Lowest energy at 3/2 flux quanta per cell in a rectangular lattice with plane group pm

A spinless charge in the infinite plane has H = (−i∇ − A)² + V, with

V = 0.1 C₁ − 0.1 C₂ − 0.1 C₃
C₁ = cos y
C₂ = cos x cos y
C₃ = cos x sin y

The coordinates are the phases bᵢ·r of the cell's reciprocal basis, so ∇² = ∂x² + 1.5∂y², with energies in units of ħ²b₁²/2m. Reciprocal vectors G = (h, j) have integer entries, and |G|² = h² + 1.5j². Lengths are in units of 1/b₁. The field B = curl A is uniform, and B times the cell's area is 2π × 3/2. Bound the bottom E₀ of the spectrum.

Bounds are rounded outwards (lower ones down, upper ones up) unless marked ≈, and the factors exp(−X/2) and √(1 − exp(−X)) below are rounded up. Percentages come from the printed numbers.

The cell's area is 4π²/√1.5, so B ≈ 0.2923863005, and without V the Landau levels are (2n + 1)B. Term by term V ≥ −(0.1×1 + 0.1×1 + 0.1×1) = −0.3, and subdividing the cell proves V ≥ v = −0.224. Hence E₀ ≥ B + v ≥ 0.0683. By the diamagnetic inequality, E₀ is also at least its value with no field, which plane waves put above −0.0054. To mix the two, let K = (−i∇ − A)² ≥ B and write H = 0.9K + (0.1K + V). The bracket is at least the bottom of −0.1∇² + V, which plane waves put above −0.0530. So E₀ ≥ 0.9B − 0.0530 ≥ 0.2101, better than either.

Let P project on the lowest Landau level. It turns a wave exp(iG·r) into exp(−X/2) times a unitary, with X = |G|²/2B. These are the waves of V and V²:

wave | G² | sum of coefficients' sizes ≤ | X | exp(−X/2) ≤
C₁ | 1.5 | 1 | 2.565 | 0.278
C₂ | 2.5 | 1 | 4.28 | 0.118
C₃ | 2.5 | 1 | 4.28 | 0.118
C₄ = cos x | 1 | 1 | 1.71 | 0.426
C₅ = cos 2x | 4 | 1 | 6.84 | 0.033
C₆ = cos 2y | 6 | 1 | 10.3 | 0.006
C₇ = sin 2y | 6 | 1 | 10.3 | 0.006
C₈ = cos x cos 2y | 7 | 1 | 12.0 | 0.003
C₉ = cos x sin 2y | 7 | 1 | 12.0 | 0.003
C₁₁ = cos 2x sin 2y | 10 | 1 | 17.1 | 0.001

So ‖PVP‖ ≤ 0.1×0.278 + 0.1×0.118 + 0.1×0.118 = 0.0514. Each wave leaks out of the level with amplitude √(1 − exp(−X)), so the squared coupling to higher levels is at most (0.1×0.961 + 0.1×0.994 + 0.1×0.994)² ≤ 0.0870. It's also at most ‖PV²P‖, and
V² = 0.01 − 0.01 C₄ + 0.005 C₅ + 0.005 C₆ + 0.005 C₇ − 0.01 C₈ − 0.01 C₉ + 0.005 C₁₁
makes that at most 0.01 + 0.01×0.426 + 0.005×0.033 + 0.005×0.006 + 0.005×0.006 + 0.01×0.003 + 0.01×0.003 + 0.005×0.001 ≤ 0.0146. The two blocks of H are at least B − 0.0514 ≥ 0.24098 and 3B + v ≥ 0.65315. The 2×2 matrix with that diagonal and squared coupling 0.0146 gives E₀ ≥ 0.2081, which is no improvement. From above, the level's Gaussian state damps each wave by exp(−X). Centred at (1, 1)π, where C₁ ≈ −1.00, C₂ ≈ 1.00 and C₃ ≈ 0, it gives E₀ ≤ 0.2834.

The unitaries for (1, 0) and (0, 1) commute up to exp(±2πi × 2/3), so they reduce to 3×3 clock and shift matrices, times phases exp(iθ₁) and exp(iθ₂). Now let P keep N levels. At each θ, Ritz's method gives an upper bound. Any E < (2N + 1)B + v is a lower one if no eigenvalue falls below it on subtracting [PV²P − (PVP)²]/[(2N + 1)B + v − E] (Schur). The best state's energy is stationary in θ, so a grid of half-spacing δ misses it by at most ½Σ|V(G)|(|h| + |j|)²δ² ≈ 0.333δ², an allowance that the lower bounds include.

N | (2N + 1)B + v | E₀ ≥ | E₀ ≤ | width/(B − E₀) | allowance for θ | time
1 | 0.65 | 0.2404 | 0.2628 | 65% | 0.00013 | 0.9 s
2 | 1.24 | 0.2534 | 0.2625 | 26% | 0.00013 | 1.0 s
4 | 2.41 | 0.2571 | 0.2596 | 7.2% | 1.4×10⁻⁵ | 1.9 s
8 | 4.75 | 0.25779 | 0.25792 | 0.38% | 1.5×10⁻⁶ | 3.8 s
20 | 11.76 | 0.2578063 | 0.2578080 | 0.0049% | 1.5×10⁻⁶ | 8.8 s

So 0.2578063 ≤ E₀ ≤ 0.2578080, and the lattice lowers the energy by between 0.0345783 and 0.0345801. The lowest level's upper bound alone finds 86% of the proved 0.0345783. At other fields:

flux quanta | B | E₀ | B − E₀
0 | 0 | [−0.0054, −0.0053] | [0.0053, 0.0054]
1 | 0.19492 | [0.1712, 0.1714] | [0.0235, 0.0238]
3/2 | 0.2923863005 | [0.2578063, 0.2578080] | [0.0345783, 0.0345801]
4 | 0.779697 | [0.7001, 0.7003] | [0.0793, 0.0796]